The mixture A₂B₂ in a three-dimensional trap, with Gaussian forces

Two bosons A of mass 1 and two bosons B of mass 3 move in ℝ³, each with p²/2m + ½mx² (ħ = ω = 1). A pair at distance r has V = 2 exp(−r²) for AA, V = −4 exp(−r²) for AB and V = −4 exp(−r²) for BB. E is the ground-state energy.

Bounds, including those on the pairs' levels, are rounded outwards (lower ones down, upper ones up). The gap and percentages come from the printed numbers.

The total mass is 2 + 6 = 8. Post's identity makes H − 3/2 a sum of pair terms ½wp² + ½kr² + V, with k = mm′/8 and w = (m + m′)²/(8mm′). Bazley's projection certifies their levels.
pair | number | k | w | √(wk) | first order | level ≥
AA | 1 | 1/8 | 1/2 | 0.2500 | 0.3750 + 0.3849 | 0.5810
AB | 4 | 3/8 | 2/3 | 0.5000 | 0.7500 − 1.1223 | −1.0743
BB | 1 | 9/8 | 1/2 | 0.7500 | 1.1250 − 1.8590 | −1.2048
So E ≥ 1.5 + 0.5810 − 4 × 1.0743 − 1.2048 = −3.4210.

The internal kinetic energy of A₂ and B₂ can be reshared, since any normalized mix of pᵢ − P/N, pⱼ − P′/N′ and two species' relative momentum is conjugate to r, with P and P′ their total momenta. A share s from N bosons of total mass M gives like pairs w = 4s/M, and n unlike pairs √w = Σ√(s(N − 1)²/Mn) + √((M + M′)²/8MM′n). A gives 0.025 (was 1/4) to AA and 0.975 (was 3/4) to AB; B gives 0.374 (was 1/4) to AB and 0.626 (was 3/4) to BB (0.33 s to optimize).
pair | w, rounded down | √(wk) | first order | level ≥
AA | 0.025 × 2 ≥ 0.050000 | 0.07906 | 0.1186 + 0.9589 | 0.3795
AB | [√(0.975 × 1/8) + √(0.374 × 1/24) + √(1/6)]² ≥ 0.77825 | 0.5402 | 0.8103 − 1.0491 | −0.8936
BB | 0.626 × 2/3 ≥ 0.41733 | 0.6852 | 1.0278 − 1.9597 | −1.4148
Now E ≥ 1.5 + 0.3795 − 4 × 0.8936 − 1.4148 = −3.1097.

From above take exp(−½Σar²), with a = 0.025 for AA, 1.1 for AB and 2.5 for BB. A pair has ⟨r²⟩ = (3/2)R and ⟨exp(−r²)⟩ = (1 + R)^(−3/2), where R is its resistance in a network of conductances a. Modes within A have stiffness 2 × 0.025 + 2 × 1.1 = 2.25 and within B have stiffness 2 × 1.1 + 2 × 2.5 = 7.2. Energies are rounded up.
pair | R | (3/4)a(1/m + 1/m′) | (3/4)kR | ⟨V⟩ | all such pairs
AA | 2/2.25 ≈ 0.8889 | 0.0375 | 0.0834 | 0.7705 | 0.8914
AB | (1/2)/2.25 + (1/2)/7.2 + 1/4.400 ≈ 0.51894 | 1.1000 | 0.1460 | −2.1367 | −3.5628
BB | 2/7.2 ≈ 0.27778 | 1.2500 | 0.2344 | −2.7693 | −1.2849
With the centre of mass, E ≤ −2.4563.

So −3.1097 ≤ E ≤ −2.4563. The gap 0.6534 is 5.4% of the trial state's Σ|⟨V⟩| = 12.1, and resharing closed 32% of Post's. Gaussians of the unrounded widths overshoot the reshared levels by totals of 0.5166 for AA, 0.1107 for AB and 0.0067 for BB, leaving 0.0194 for the trial state's extra kinetic energy and rounding. Attraction wins, as E is below the free 6. Without the trap this state has internal energy −4.858 or less, so some of the atoms bind by themselves.

Changing only AB gives:
V for AB | A's share to AB | Post | reshared | upper
4 exp(−r²) | 0.731 | 6.227 | 6.370 | 7.195
−2 exp(−r²) | 0.945 | 0.847 | 0.961 | 1.373
−8 exp(−r²) | 0.989 | −13.836 | −12.964 | −12.057